Which of these steps are valid? Checking proposed lower bounds for the ²S energy of As²⁴⁺

In As²⁴⁺, N = 9 electrons move around a fixed nucleus of charge Z = 33. In atomic units their nonrelativistic Hamiltonian is H = Σ h_i + Σ 1/r_ij, with h = −½∇² − Z/r and the second sum over the 36 pairs. We bound E, the lowest energy with total spin S = 1/2, orbital angular momentum L = 0 and even parity, in the continuum and not just in a basis set. H conserves those and the z components of S and L, so we fix them all. States and levels of H always mean those of this sector. Working is shown rounded, but the final bounds have been verified in interval arithmetic from the exact integrals. Bounds on E are rounded outwards, and other bounds may be too. Some working uses unrounded values, so its last digits may not match, and a number printed as zero may only be small.

Shells and pairs
The levels of h are −Z²/2n², which is −544.5 for the K shell (1s) and −136.125 for the L shell (2s and 2p). Call everything orthogonal to them external, or X. There h ≥ −Z²/18 = −60.5. The lowest occupation of the shells is K²L⁷, with a one-electron energy of −(15/8)Z² = −2041.875. Its only ²S term comes from the configuration 1s² 2s 2p⁶. Call it Φ. Here are the hydrogenic pair states, with the mean number of pairs that Φ has in each.
pair | number | ⟨r₁₂⟩ | ⟨1/r₁₂⟩
1s² ¹S | 1 | 0.06629 | 20.62
1s2s ¹S | 1/2 | 0.1870 | 7.650
1s2s ³S | 3/2 | 0.1897 | 6.202
1s2p ¹P° | 3 | 0.1548 | 8.576
1s2p ³P° | 9 | 0.1631 | 7.449
2s² ¹S | 0 | 0.2565 | 4.963
2s2p ¹P° | 3/2 | 0.2038 | 6.316
2s2p ³P° | 9/2 | 0.2699 | 4.383
2p² ¹S | 1 | 0.2070 | 7.154
2p² ³P | 9 | 0.2188 | 5.414
2p² ¹D | 5 | 0.2141 | 6.110
The pairs 2s² ¹S and 2p² ¹S have the same symmetry. The element between them is 0.05720 for r₁₂.

The upper bound
Summed over the pairs, the repulsion is 20.62 + (1/2)·7.650 + (3/2)·6.202 + 3·8.576 + 9·7.449 + (3/2)·6.316 + (9/2)·4.383 + 7.154 + 9·5.414 + 5·6.110 = 242.1, so the hydrogenic state has the energy −1799.7. With Z − q in place of Z in its orbitals, it has −(15/8)(Z² − q²) + 7.338(Z − q). That is least at q = 1.96, and gives E ≤ −1806.9. Hydrogenic orbitals with the separate charges 32.6 for 1s, 30.9 for 2s and 29.3 for 2p, made orthogonal in order of n, give E ≤ −1811.1.

A valid lower bound to start from
Bazley's inequality says that 1/r₁₂ ≥ Π(Π r₁₂ Π)⁻¹Π for any projector Π on pair states. For each pair we may choose Π according to where the other electrons are, since that commutes with everything that acts on the pair. Take Π to project on the KK, KL or LL pair states, whichever makes the number of K electrons 2. The resulting Hamiltonian conserves the occupation of the shells. With two K electrons, each pair within the K and L shells keeps a repulsion of 1/⟨r₁₂⟩. The exception is 2s² ¹S with 2p² ¹S, whose 2 × 2 matrix has to be inverted. That gives them 4.154 and 5.147, with −1.148 between them. All other pairs keep nothing.

Φ keeps a repulsion of 15.09 + (1/2)·5.348 + (3/2)·5.270 + 3·6.460 + 9·6.132 + (3/2)·4.906 + (9/2)·3.705 + 5.147 + 9·4.571 + 5·4.672 = 193.9, which gives an energy of −1848.0. Each other occupation that occurs in the sector has a floor under its energy.
occupation | one-electron energy ≥ | lowest term | repulsion kept | floor
K²L⁶X | −1966.2 | 1s² 2s² 2p⁴ ³P | 149.9 | −1816.3
K²L⁵X² | −1890.6 | 1s² 2s² 2p³ ⁴S° | 115.4 | −1775.2
Of the remaining occupations that symmetry doesn't rule out, K²L⁴X³ has the lowest floor, −1729.2.
So −1848.0 ≤ E ≤ −1811.1. Here, as exercises, are some proposals for other steps that a proof might take. We set them knowing the answers, and any of them may be wrong on purpose. An operator inequality has to hold in every state, so one test function can refute it, but only an argument can confirm it.

Proposal 1
Suppose that an outer electron feels the screening potential 5.6/(r + 0.045). Make its levels exactly solvable, with 5.6/(r + 0.045) ≥ 3.4/r − 0.092/r².
Check: Multiplied by r²(r + 0.045), this says that 2.20r² − 0.0610r + 0.00414 ≥ 0. That needs 0.0610 to be at most 2√(2.20·0.00414) = 0.191. So the step is valid. The last term lowers (l + ½)² by 0.184, to 2.07 for l = 1. So the 2p level is at least −(33 − 3.4)²/2(0.5 + √2.07)², or −117.

Proposal 2
Turn a pair term into a one-electron term. If there are n L electrons, the number of pairs among them is at least 6.5n − 24.5.
Check: There are n(n − 1)/2 pairs. In Φ that is 21, against 21. Completing the square for any real n would need the constant 7²/2 = 24.5. But n is a whole number, and 6.5n − n(n − 1)/2 is then at most 24.5, which it reaches at n = 7. So the step is valid.

Proposal 3
Replace the repulsion by a simpler function, with 1/r₁₂ ≥ 6.6 − 47r₁₂².
Check: The function 1/r + 47r² is least where r³ = 1/(2·47), or r = 0.220, and there it is 3/2r = 6.82. That has to be at least 6.6, so the step is valid. Summed over the pairs of Φ, the right side has the mean 36·6.6 − 47·1.73 = 156, against the 194 that Bazley's inequality keeps.

Proposal 4
Pay for the singularity with Hardy's inequality. For triplet pairs such as 1s2p ³P°, use −½∇₁² − ½∇₂² ≥ 2/r₁₂².
Check: The pair's kinetic energy is that of its centre of mass, which can be as small as we like, plus −∇² in the relative position. A triplet's relative motion has odd angular momentum, at least l = 1. Writing its radial function as y(log r)/√r turns ⟨−∇² − c/r²⟩ into ∫[y′² + ((l + ½)² − c)y²], and y can vary as slowly as we like. So the limit is c = 2.25, and the step is valid. That pair state alone wouldn't have told us, as its two sides are 680.625 and 141.

Proposal 5
Let μ and σ² be the mean and variance of H in Φ. Some level lies within σ of μ, so E ≥ μ − σ.
Check: Here μ = −1799.7 and σ² = 2033. The claim is E ≥ −1844.9. But the level within σ of μ needn't be the lowest, unless the second level is above μ + σ = −1754.6. What we have proved is that H is at least −1816.4 on the sector's states orthogonal to Φ, so by the min-max principle its second level is at least that. So the step is unproved. That floor isn't clearly above μ, so Temple's inequality is of no use.

Proposal 6
Remove the angles, with 1/r₁₂ ≥ 0.45/√(r₁² + r₂²).
Check: The mean of 1/r₁₂ over directions is 1/max(r₁, r₂), which has the sum 252 in Φ. But the inequality has to hold in every direction. With the electrons on opposite sides at the same radius r, it needs 1/2r ≥ 0.45/(√2 r). That is the worst case, since r₁₂ ≤ r₁ + r₂ ≤ √2 √(r₁² + r₂²). So the step is valid, but it keeps less than 0.45·252 = 113 in Φ.